16 s and d bosons between the U(5), O(6) and SU(3) limits: the lowest L = 0 level

In the interacting boson model of a nucleus, 16 bosons occupy one s and five d states. With n_d the number of d bosons, d̃_m = (−1)^m d_(−m) and T_k = [d† × d̃] coupled to rank k,
H = 12 n_d − Q·Q − n_d², Q = d†s + s†d̃ − 0.6 (√7/2) T₂,
in units of the quadrupole strength. Bound E, the lowest energy with angular momentum L = 0.

After allowing for any numerical error, bounds are rounded outwards (lower ones down, upper ones up), and gaps come from the printed numbers. In the pair matrices, diagonal elements are rounded down, and the others away from zero.

Q = 0.4 Q′ + 0.6 Q″ mixes generators of O(6) and SU(3), so Q·Q = 0.4 Q′·Q′ + 0.6 Q″·Q″ − 0.42 T₂·T₂. In the labels σ of O(6) and τ of O(5), Q′·Q′ = σ(σ + 4) − τ(τ + 3), while Q″·Q″ = C/2 − 3L(L + 1)/8 with the SU(3) Casimir C = λ² + μ² + λμ + 3λ + 3μ, and T₂·T₂ = [4n_d(n_d + 5) − 4τ(τ + 3) + L(L + 1)]/14. So at L = 0, H = f − 0.4 σ(σ + 4) − 0.3 C, with f = 12.6 n_d − 0.88 n_d² + 0.28 τ(τ + 3), and E is at least the sum of the parts' minima. This L allows τ = 0, 3, 6, 9, 12, … with n_d = τ, τ + 2, …, and f is least at n_d = 16, τ = 0. With σ ≤ 16 and C ≤ 32·35 (at λ = 32, μ = 0), E ≥ −23.68 − 128 − 336 ≥ −487.68. The first two parts both conserve τ, and together are tridiagonal in n_d, since σ(σ + 4) = 16·20 − P†P with P = d̃·d̃ − s². At τ = 0 the diagonal is (−32, −29.52, −27.68, −26.48, −25.92, −26, −26.72, −28.08, −30.08) and the off-diagonal −0.4·(√2400, √5096, √7128, √7920, √7280, √5400, √2856, √608), with no eigenvalue below −87.62. Next, τ = 3 has none below −82.25, τ = 6 none below −74.27 and τ = 9 none below −66.51, nor do the remaining τ. So E ≥ −87.62 − 336 ≥ −423.62.

H is also a sum over 120 pairs, once one-body terms are shared among 15 partners. On the pair states (s², d²) of spin 0, (sd, d²) of spin 2 and d² of spin 4, the pair Hamiltonian, rounded so that its lowest eigenvalues can only fall, is [−0.6667, −4.4722; −4.4722, −2.0107], [−1.7087, 2.245; 2.245, −0.4807] and −1.1107, with lowest eigenvalues ≥ −5.8612, −3.4222 and −1.1107. So E ≥ 120·(−5.8612) ≥ −703.35. Fixing ⟨L·L⟩ = 0 gives −489.93. That optimum is no state, since its unrounded moments give ⟨|d†s − s†d̃|²⟩ ≈ −309 and ⟨T₃·T₃⟩ ≈ −64.

Squares of one-body operators can't be negative, so they can be subtracted from H first, as can any multiple of L·L, which vanishes in this sector. The best choice, rounded, is O₁†·O₁ + 0.2656 L·L, with O₁ = −0.415 d†s + 0.549 s†d̃ + 0.093 (√7/2) T₂. The pair matrices become [−0.7815, −3.4533; −3.4533, 0.8915], [−2.3671, 2.2217; 2.2217, 0.8647] and −3.4989, with lowest eigenvalues ≥ −3.4982, −3.4984 and −3.4989. So E ≥ 120·(−3.4989) ≥ −419.87. Unrounded, the bound is −419.81. Reoptimized, it falls to −436.98 without the squares of rank 2, while any other one kind can be left out to these digits.

The lowest L = 0 states of the three symmetry limits, and diagonalization (915 states), give upper bounds. The relaxations' moments are uncertified.
source | bound on E | ⟨n_d⟩ | ⟨n_d²⟩ | ⟨Q·Q⟩
U(5) vibrator | ≤ −79.99 | 0 | 0 | 80.00
O(6) γ-soft rotor | ≤ −305.67 | 7.06 | 54.26 | 336.12
SU(3) rotor | ≤ −413.31 | 10.32 | 110.34 | 426.85
diagonalization | ≤ −414.44 | 9.87 | 101.75 | 431.10
with squares (40 ms) | ≥ −419.81 | 9.83 | 105.00 | 432.71
pairs and L·L (30 ms) | ≥ −489.93 | 9.12 | 145.94 | 453.44
So −419.81 ≤ E ≤ −414.44, with the lower bound from the unrounded squares, which aren't printed. Relative to the quadrupole energy 431.10, the gaps are 17% for the separate Casimirs, 2.1% for the tridiagonal bound, 18% for pairs with ⟨L·L⟩ fixed and 1.2% with squares.

Two lower bounds and the upper bound, for even L up to 8:
L | tridiagonal | with squares | E ≤
0 | −423.62 | −419.81 | −414.44
2 | −420.78 | −418.21 | −412.54
4 | −415.38 | −414.49 | −408.13
6 | −407.54 | −408.64 | −401.25
8 | −397.37 | −400.65 | −391.97
E(2) − E(0) lies between −3.77 and 7.27, so these bounds don't order the two.